Three Coulomb attractions of strengths 1, 3 and 4 between masses 1, 2 and 4

In the 3D continuum (ħ = 1), three particles with masses 1, 2 and 4 have
H = p₁²/2 + p₂²/4 + p₃²/8 − 1/r₁₂ − 3/r₁₃ − 4/r₂₃.
E is the bottom of the spectrum at zero total momentum.

Final and intermediate bounds are rounded outwards (lower ones down, upper ones up), with their coefficients rounded in the safe direction and the minima after the result to the nearest. Gaps come from the printed bounds.

1. Pairs. If the momentum k is conjugate to a separation r, then ak² − g/r is a hydrogen atom, so at least −g²/(4a). A sum of such terms is at least the sum of their minima. If each particle splits its kinetic energy equally among its pairs, they get a = 3/8, 5/16, 3/16, and E ≥ −(1/(3/8) + 9/(5/16) + 16/(3/16))/4 = −29.2.

2. Pairs at zero total momentum. Each of these momenta is conjugate to its pair's separation, and is squared using p₁ + p₂ + p₃ = 0:
k₁₂ = 0.8p₁ − p₂/5, k₁₂² = 0.8p₁² + p₂²/5 − 0.16p₃²
k₁₃ = 0.9p₁ − p₃/10, k₁₃² = 0.9p₁² − 0.09p₂² + p₃²/10
k₂₃ = 0.7p₂ − 0.3p₃, k₂₃² = −0.21p₁² + 0.7p₂² + 0.3p₃²
The kinetic energy is at least 0.192k₁₂² + 0.469k₁₃² + 0.362k₂₃², term by term:
p₁²: 0.8·0.192 + 0.9·0.469 − 0.21·0.362 ≤ 1/2
p₂²: 0.2·0.192 − 0.09·0.469 + 0.7·0.362 ≤ 1/4
p₃²: −0.16·0.192 + 0.1·0.469 + 0.3·0.362 ≤ 1/8
So E ≥ −(1/0.192 + 9/0.469 + 16/0.362)/4 ≥ −17.15.

3. Local energy. The positive ψ = exp(−2r₁₂/3 − 2.4r₁₃ − 16r₂₃/3) cancels every 1/r, and by Barta's inequality E is at least the least value of
Hψ/ψ = −1/3 − 3.6 − 32/3 − 1.6·cos θ₁ − (16/9)·cos θ₂ − 3.2·cos θ₃,
where θᵢ is the triangle's angle at i. With unit vectors eᵢ along the opposite sides, taken round the triangle, Σ wᵢ cos θᵢ = w₁w₂w₃(Σ 1/wᵢ² − |Σ eᵢ/wᵢ|²)/2. Dropping the square leaves (3.2·(16/9)/1.6 + 3.2·1.6/(16/9) + (16/9)·1.6/3.2)/2 = 824/225. So E ≥ −18.27.

4. A trial state. Any state's mean energy bounds E from above. Put r₁₂ = x + y, r₁₃ = x + z, r₂₃ = y + z, with volume r₁₂r₁₃r₂₃ dx dy dz. For the weight exp(−αx − βy − γz), let Π = αβγ. In units of 1/Π³, the overlap (the integral of 1) is 2(α + β + γ)(αβ + αγ + βγ) − 4Π, and the integral of 1/r₁₂ is 2α²β² + (α + β + γ)Π. By parts, ψ = e^(−F) has ⟨p²⟩ = ⟨∇²F⟩/2. Take ψ = exp(−r₁₂ − 5r₁₃/2 − 11r₂₃/2).
ψ² has (α, β, γ) = (7, 13, 16), Π = 1456 and overlap 2·36·411 − 4·1456 = 23768. 1/r₁₂ gives 2·91² + 52416 = 68978, 1/r₁₃ gives 2·112² + 52416 = 77504 and 1/r₂₃ gives 2·208² + 52416 = 138944.
Then p₁² gives 68978 + (5/2)·77504 = 262738, p₂² gives 68978 + (11/2)·138944 = 833170 and p₃² gives (5/2)·77504 + (11/2)·138944 = 957952. The kinetic energy is (1/2)·262738 + (1/4)·833170 + (1/8)·957952 = 918811/2 and the net attraction is 68978 + 3·77504 + 4·138944 = 857266.
Multiplying the exponents by λ gives ⟨H⟩ ≤ 19.329λ² − 36.068λ. At λ ≈ 0.9330, E ≤ −36.068²/(4·19.329) ≤ −16.82.

Result: −17.15 ≤ E ≤ −16.82. Relative to the trial state's total binding, 16.82, the gaps are 73.6% (equal shares), 2.0% (tuned shares) and 8.6% (local energy). A large basis gives −16.84 (uncertified), 0.31 above the lower bound and 0.02 below the upper.

In the trial state at λ = 0.9330, ⟨p₁²⟩ ≈ 9.6226, ⟨p₂²⟩ ≈ 30.514 and ⟨p₃²⟩ ≈ 35.084. The pair terms of step 2 then average:
12: 0.192·8.1874 − 2.7077 ≈ −1.14, against the minimum −1.30
13: 0.469·9.4225 − 3·3.0424 ≈ −4.71, against the minimum −4.80
23: 0.362·29.864 − 4·5.4542 ≈ −11.01, against the minimum −11.05

Second case. Three particles with masses 1, 2 and 4 have
H = p₁²/2 + p₂²/4 + p₃²/8 − 2/r₁₂ − 1/r₁₃ − 6/r₂₃.

1. Pairs. If each particle splits its kinetic energy equally among its pairs, they get a = 3/8, 5/16, 3/16, and E ≥ −(4/(3/8) + 1/(5/16) + 36/(3/16))/4 = −772/15 ≥ −51.47.

2. Pairs at zero total momentum.
k₁₂ = 0.94p₁ − 0.06p₂, k₁₂² = 0.94p₁² + 0.06p₂² − 0.0564p₃²
k₁₃ = p₁, k₁₃² = p₁²
k₂₃ = 0.6p₂ − 0.4p₃, k₂₃² = −0.24p₁² + 0.6p₂² + 0.4p₃²
The kinetic energy is at least 0.43k₁₂² + 0.185k₁₃² + 0.373k₂₃², term by term:
p₁²: 0.94·0.43 + 0.185 − 0.24·0.373 ≤ 1/2
p₂²: 0.06·0.43 + 0.6·0.373 ≤ 1/4
p₃²: −0.0564·0.43 + 0.4·0.373 ≤ 1/8
So E ≥ −(4/0.43 + 1/0.185 + 36/0.373)/4 ≥ −27.81.

3. Local energy. The positive ψ = exp(−4r₁₂/3 − 0.8r₁₃ − 8r₂₃) cancels every 1/r, and by Barta's inequality E is at least the least value of
Hψ/ψ = −4/3 − 0.4 − 24 − (16/15)·cos θ₁ − (16/3)·cos θ₂ − 1.6·cos θ₃,
where θᵢ is the triangle's angle at i. With unit vectors eᵢ along the opposite sides, taken round the triangle, Σ wᵢ cos θᵢ = w₁w₂w₃(Σ 1/wᵢ² − |Σ eᵢ/wᵢ|²)/2. Here that vector's length is at least 15/16 − 3/16 − 5/8 ≥ 0, so the cosine terms are largest on a line with particle 1 in the middle, where they give 16/3 + 1.6 − 16/15 = 88/15. So E ≥ −31.6.

4. A trial state. Take ψ = exp(−r₁₂/2 − r₁₃ − 5r₂₃).
ψ² has (α, β, γ) = (3, 11, 12), Π = 396 and overlap 2·26·201 − 4·396 = 8868. 1/r₁₂ gives 2·33² + 10296 = 12474, 1/r₁₃ gives 2·36² + 10296 = 12888 and 1/r₂₃ gives 2·132² + 10296 = 45144.
Then p₁² gives (1/2)·12474 + 12888 = 19125, p₂² gives (1/2)·12474 + 5·45144 = 231957 and p₃² gives 12888 + 5·45144 = 238608. The kinetic energy is (1/2)·19125 + (1/4)·231957 + (1/8)·238608 = 389511/4 and the net attraction is 2·12474 + 12888 + 6·45144 = 308700.
Multiplying the exponents by λ gives ⟨H⟩ ≤ 10.981λ² − 34.810λ. At λ ≈ 1.585, E ≤ −34.810²/(4·10.981) ≤ −27.58.

Result: −27.81 ≤ E ≤ −27.58. Relative to the trial state's total binding, 27.58, the gaps are 86.6% (equal shares), 0.83% (tuned shares) and 14.6% (local energy). A large basis gives −27.62 (uncertified).

Since ⟨k²⟩ ≥ ⟨1/r⟩², step 2 also shows that the true ground state has Σ a(⟨1/r⟩ − g/(2a))² ≤ 27.81 − 27.58 = 0.23. Hence
⟨1/r₁₂⟩ lies within √(0.23/0.43) of 2/(2·0.43), so between 1.59 and 3.06; the trial state has 2.23.
⟨1/r₁₃⟩ lies within √(0.23/0.185) of 1/(2·0.185), so between 1.58 and 3.82; the trial state has 2.30.
⟨1/r₂₃⟩ lies within √(0.23/0.373) of 6/(2·0.373), so between 7.25 and 8.83; the trial state has 8.07.

Third case. Three particles with masses 1, 2 and 4 have
H = p₁²/2 + p₂²/4 + p₃²/8 − 2/r₁₂ − 2/r₁₃ − 1/r₂₃.

1. Pairs. If each particle splits its kinetic energy equally among its pairs, they get a = 3/8, 5/16, 3/16, and E ≥ −(4/(3/8) + 4/(5/16) + 1/(3/16))/4 = −7.2.

2. Pairs at zero total momentum.
k₁₂ = 0.54p₁ − 0.46p₂, k₁₂² = 0.54p₁² + 0.46p₂² − 0.2484p₃²
k₁₃ = 5p₁/8 − 3p₃/8, k₁₃² = 5p₁²/8 − 15p₂²/64 + 3p₃²/8
k₂₃ = 2p₂/3 − p₃/3, k₂₃² = −2p₁²/9 + 2p₂²/3 + p₃²/3
The kinetic energy is at least 0.475k₁₂² + 0.462k₁₃² + 0.209k₂₃², term by term:
p₁²: 0.54·0.475 + (5/8)·0.462 − (2/9)·0.209 ≤ 1/2
p₂²: 0.46·0.475 − (15/64)·0.462 + (2/3)·0.209 ≤ 1/4
p₃²: −0.2484·0.475 + (3/8)·0.462 + (1/3)·0.209 ≤ 1/8
So E ≥ −(4/0.475 + 4/0.462 + 1/0.209)/4 ≥ −5.466.

3. Local energy. The positive ψ = exp(−4r₁₂/3 − 1.6r₁₃ − 4r₂₃/3) cancels every 1/r, and by Barta's inequality E is at least the least value of
Hψ/ψ = −4/3 − 1.6 − 2/3 − (32/15)·cos θ₁ − (8/9)·cos θ₂ − (8/15)·cos θ₃,
where θᵢ is the triangle's angle at i. With unit vectors eᵢ along the opposite sides, taken round the triangle, Σ wᵢ cos θᵢ = w₁w₂w₃(Σ 1/wᵢ² − |Σ eᵢ/wᵢ|²)/2. Here that vector's length is at least 15/8 − 15/32 − 9/8 ≥ 0, so the cosine terms are largest on a line with particle 3 in the middle, where they give 32/15 + 8/9 − 8/15 = 112/45. So E ≥ −6.089.

4. A trial state. Take ψ = exp(−5r₁₂/2 − 7r₁₃/2 − 4r₂₃).
ψ² has (α, β, γ) = (12, 13, 15), Π = 2340 and overlap 2·40·531 − 4·2340 = 33120. 1/r₁₂ gives 2·156² + 93600 = 142272, 1/r₁₃ gives 2·180² + 93600 = 158400 and 1/r₂₃ gives 2·195² + 93600 = 169650.
Then p₁² gives (5/2)·142272 + (7/2)·158400 = 910080, p₂² gives (5/2)·142272 + 4·169650 = 1034280 and p₃² gives (7/2)·158400 + 4·169650 = 1233000. The kinetic energy is (1/2)·910080 + (1/4)·1034280 + (1/8)·1233000 = 867735 and the net attraction is 2·142272 + 2·158400 + 169650 = 770994.
Multiplying the exponents by λ gives ⟨H⟩ ≤ 26.200λ² − 23.278λ. At λ ≈ 0.4442, E ≤ −23.278²/(4·26.200) ≤ −5.170.

Result: −5.466 ≤ E ≤ −5.170. Relative to the trial state's total binding, 5.170, the gaps are 39.3% (equal shares), 5.7% (tuned shares) and 17.8% (local energy). A large basis gives −5.190 (uncertified).

In the trial state at λ = 0.4442, ⟨p₁²⟩ ≈ 5.4218, ⟨p₂²⟩ ≈ 6.1618 and ⟨p₃²⟩ ≈ 7.3456. The pair terms of step 2 then average:
12: 0.475·3.9376 − 2·1.9081 ≈ −1.946, against the minimum −2.105
13: 0.462·4.6991 − 2·2.1244 ≈ −2.078, against the minimum −2.165
23: 0.209·5.3516 − 2.2753 ≈ −1.157, against the minimum −1.196